Five neutrons in the 0j15/2 shell with an attraction in J = 8 pairs alone: bounds on the lowest I = 3/2 level

Five neutrons occupy one j = 15/2 orbit, a finite basis of 16 states. In MeV,
H = −n₈,
where n_J counts the pairs of angular momentum J = 0, 2, …, 14. The lowest level thus has as many J = 8 pairs as its quantum numbers permit. Bound E, the lowest of the four levels with total spin I = 3/2.

Bounds are rounded outwards (lower ones down, upper ones up), and the certificate's collected terms down. Gaps and percentages come from the printed numbers.

⟨H⟩ depends only on the mean n_J ≥ 0, so minimizing it under any conditions that every state obeys bounds E from below. There are 5·4/2 = 10 pairs, so E ≥ 10·(−1) = −10. Written as a sum over pairs, I² fixes X = 6 n₂ + 20 n₄ + 42 n₆ + 72 n₈ + 110 n₁₀ + 156 n₁₂ + 210 n₁₄ at I(I + 1) + 5·3·j(j + 1) = 15/4 + 3825/4 = 960. These sum rules give −8.27, at n₈ = 190/23 and n₁₄ = 40/23.

The square of the rank-k multipole operator (k = 2, …, 15) can't be negative. Recoupled into pairs, it is G_k = 5 + 2 Σ R_k(J) n_J ≥ 0, with R_k(J) = −16{15/2 15/2 J; 15/2 15/2 k} (a 6j symbol). With v particles unpaired (the seniority), the quasi-spin Casimir gives n₀ = (5 − v)(13 − v)/32. The levels divide into 1 with v = 3 and 3 with v = 5, so n₀ ≤ 5/8.

Of these 15 inequalities the minimum violates three. Each step imposes the violated one that raises the bound most. Bounds come from the unrounded minima.
1. G₁₂ = 5 + (1114350 n₀ − 476330 n₂ + 180550 n₄ + 144670 n₆ − 414330 n₈ − 174930 n₁₀ − 17058 n₁₂ − 330 n₁₄)/557175 is −1.14 there. Imposing G₁₂ ≥ 0 gives E ≥ −7.71, at n₀ ≈ 0.365, n₈ ≈ 7.70 and n₁₄ ≈ 1.93. In its place, G₈ (which was −0.62) would give −7.94 and G₅ (which was −0.96) would give −8.02.
2. G₅ = 5 − (25194 n₀ + 9386 n₂ − 8758 n₄ − 7462 n₆ + 6738 n₈ + 4914 n₁₀ − 9438 n₁₂ + 11154 n₁₄)/12597 is −1.56 there. Imposing G₅ ≥ 0 gives E ≥ −7.46, at n₀ ≈ 0.286, n₈ ≈ 7.45, n₁₂ ≈ 0.955 and n₁₄ ≈ 1.31.
3. G₈ = 5 + (965770 n₀ − 215878 n₂ − 150190 n₄ + 305762 n₆ − 313158 n₈ + 293930 n₁₀ − 359086 n₁₂ − 72670 n₁₄)/482885 is −0.17 there. Imposing G₈ ≥ 0 gives E ≥ −7.39, at n₀ ≈ 0.2356, n₆ ≈ 0.1748, n₈ ≈ 7.386, n₁₂ ≈ 0.7767 and n₁₄ ≈ 1.427.
Now all 15 hold. For a certificate, subtract the conditions with rounded multipliers, collect terms, and give all 10 pairs the lowest coefficient:
H ≥ H − 0.2837 G₁₂ − 0.3177 G₅ − 0.3979 G₈ − 0.00509 (X − 960)
≥ −0.1101 − 0.7278 n₀ + 0.6265 n₂ − 0.2909 n₄ − 0.7276 n₆ − 0.7276 n₈ − 0.5891 n₁₀ − 0.7275 n₁₂ − 0.7276 n₁₄
≥ −0.1101 − 10·0.7278 ≥ −7.39.
Leaving out one group at a time, the linear program falls to −8.02 without the even-rank G_k and to −7.71 without the odd-rank G_k, and can spare seniority.

Trial states in this sector bound E from above. The one of seniority 3, with n_J ≈ 0.63, 0.28, 0.38, 1.89, 2.21, 2.10, 0.92, 1.61, gives E ≤ −2.20. One of greatest G₂, with n_J ≈ 0.03, 0.92, 1.59, 1.27, 1.89, 1.15, 0.99, 2.15, gives E ≤ −1.89. The best I = 3/2 vector in 188 determinants (90 ms), with n_J ≈ 0.24, 0.69, 0.62, 1.15, 2.89, 1.54, 1.57, 1.30, gives E ≤ −2.89. The best vector's excess of 4.50 MeV over −7.39 comes from the certificate's terms (multiplier times value in the unrounded state), led by 0.3979·3.40 for G₈ (30%), 0.3177·3.00 for G₅ (21%), 1.3543·0.694 for n₂ (21%), 0.2837·2.70 for G₁₂ (17%) and 0.4369·0.621 for n₄ (6%).

For O of the form a†a†a† (T1) or a†a†a (T2), the three-body terms of O†O + OO† ≥ 0 cancel, which leaves 40 matrix conditions on the n_J, of size ≤ 8. Step 3 violates 18, above all T2 at rank 9/2. That one implies 24 n₀ − 43 n₂ + 137 n₄ + 91 n₆ − 38 n₈ + 21 n₁₀ + 61 n₁₂ − 25 n₁₄ ≥ 0, where step 3 has −247, and this cut alone gives −6.01. With all 40, a minimum (uncertified) has n_J ≈ 0.30, 0.00, 0.59, 0.75, 5.25, 0.43, 1.32, 1.36.
conditions | E ≥ | gap | time
sum rules | −8.27 | 366% | <1 ms
linear program | −7.39 | 306% | 2 ms
+ T1 | −7.39 | 306% | 30 ms
+ T2 | −5.25 | 161% | 80 ms
Gaps to the upper bound are shares of the 1.47 MeV of binding below −1.42, the mean energy of all states. So −5.25 ≤ E ≤ −2.89 MeV, with the lower bound from the T2 row, whose own certificate isn't printed.

Nearby spins have these numbers of levels, two lower bounds and upper bound.
I | levels | linear program | + T1, T2 | E ≤
1/2 | 2 | −7.10 | −4.84 | −3.00
3/2 | 4 | −7.39 | −5.25 | −2.89
5/2 | 6 | −7.37 | −5.27 | −3.56
7/2 | 8 | −7.33 | −5.24 | −3.68
9/2 | 9 | −7.28 | −5.20 | −3.67
11/2 | 11 | −7.23 | −5.15 | −3.32
13/2 | 11 | −7.16 | −5.09 | −3.33
15/2 | 13 | −7.09 | −5.02 | −4.12
The ground state lies at or below −4.12. Run on all 27 possible spins, listed or not, the linear program leaves I ≤ 43/2 for it, the least bound among the rest being −3.85 at I = 45/2. Adding T1 and T2 leaves I ≤ 29/2, the least bound among the rest being −3.99 at I = 31/2.